Vibrational levels v = 0 to 5 of ⁷⁵As³¹P

The ¹Σ⁺ state of ⁷⁵As³¹P, not rotating, is modelled in cm⁻¹ on the whole line by

H = −1.969 d²/dx² + V, V = 45750y² + 1600y³ + 100y⁴ + 2300y⁶, y = 1 − e⁻ˣ < 1.

Here x = 1.6(r − 2.024) for a bond length r in Å, and the reduced mass 21.914 u gives the kinetic coefficient K = 1.969. V was fitted to CCSD(T)/def2-TZVPP energies from 1.80 to 2.28 Å (rms error 0.3 cm⁻¹ about its unrounded minimum) and made to keep a single well outside that range; the rounded numbers define H.

Enclose the eigenvalues E₀ < … < E₅. Could a single Morse curve have these 6 levels? All claims are about this model, not about experiment.

Bounds, including derived ones and any figure marked "at least", are rounded outwards (lower ones down, upper ones up). Unless stated otherwise, widths and differences come from the printed numbers.

A lower bound on E₅ from a trial function needs one on E₆ first. The Morse curve M = 45300(y + 0.0014)² − 7 lies under V, since V − M ≈ 6.911 − 126.8y + 450y² + 1600y³ + 100y⁴ + 2300y⁶ is never negative for y ≤ 1 (Sturm's theorem). Its levels, 598.1492(v + ½) − 1.969(v + ½)² − 7, are lower bounds by the min–max principle: E₀ ≥ 291.5, E₁ ≥ 885.7, E₂ ≥ 1476.0, E₃ ≥ 2062.4, E₄ ≥ 2644.7, E₅ ≥ 3223.2 and E₆ ≥ 3797.7.

As trial functions take φ_v = exp(−(152.11 − v)x − 152.5e⁻ˣ) L_v^(304.22 − 2v)(305e⁻ˣ), with L a Laguerre polynomial. They are the eigenfunctions of a Morse curve close to 45792(y + 0.000721)², and their mean energies ε and variances σ² are rational. Kato's inequalities, ε − σ²/(β − ε) ≤ E_v ≤ ε + σ²/(ε − α) for E_(v−1) ≤ α < ε < β ≤ E_(v+1), pass each level's best bound so far to its neighbour. Going down, the first step is 3245.3813 − 48.95/(3797.7 − 3245.3813) for E₅. Going up from E₀ ≤ 299.679, the first step is 896.2161 + 18.44/596.5371 for E₁.

v | ε | σ² | lower | upper
0 | 299.6782 | 8.874 | 299.663 | 299.679
1 | 896.2161 | 18.44 | 896.185 | 896.248
2 | 1489.0476 | 16.98 | 1489.018 | 1489.077
3 | 2078.1805 | 14.92 | 2078.155 | 2078.206
4 | 2663.6226 | 22.32 | 2663.584 | 2663.661
5 | 3245.3813 | 48.95 | 3245.292 | 3245.466

Lehmann's method uses all functions at once: if (H − λ)(H − 3797.7) is negative on a j-dimensional space, at least j levels lie between λ and 3797.7, and as at most 6 lie below that, E_(6−j) > λ. Take exp(−(147.11 + k)x − 152.5e⁻ˣ) for k = 0, …, N − 1, which span φ₀ to φ₅ at N = 6. With Ritz values from above, the widths, in parts per million of the fundamental (596.6 cm⁻¹), are as follows. The first row is the table above, and the others are taken before rounding. Only the first row's time includes optimizing the exponents.

functions | E₀ | E₁ | E₂ | E₃ | E₄ | E₅ | time
one each | 27 | 110 | 99 | 85 | 130 | 290 | 700 ms
N = 6 | <0.001 | 0.011 | 0.57 | 10 | 26 | 130 | 8 ms
N = 10 | <0.001 | <0.001 | <0.001 | <0.001 | <0.001 | 0.094 | 10 ms
N = 14 | <0.001 | <0.001 | <0.001 | <0.001 | <0.001 | <0.001 | 20 ms

For v = 2 and 3, ε is provably below E_v (by up to 0.0041), so the mean alone would have been a false upper bound. The best of these enclosures for ⁷⁵As³¹P, rounded outwards, are:

v | E_v | E_v − 2E_(v−1) + E_(v−2)
0 | [299.66397, 299.66398] | –
1 | [896.21544, 896.21545] | –
2 | [1489.05173, 1489.05174] | [−3.71520, −3.71516]
3 | [2078.18081, 2078.18082] | [−3.70723, −3.70719]
4 | [2663.61045, 2663.61046] | [−3.69946, −3.69942]
5 | [3245.34819, 3245.34820] | [−3.69192, −3.69188]

A Morse spectrum has equal second differences, so these levels are not one. Extrapolating it from the lowest three gives 10E₂ − 15E₁ + 6E₀ for v = 5. That lies in [3245.26937, 3245.26968], and is too low by at least 0.078 cm⁻¹.

Gaps and ratios use the printed bounds unless stated. Intermediate decimals and uncertified values are each rounded from full precision.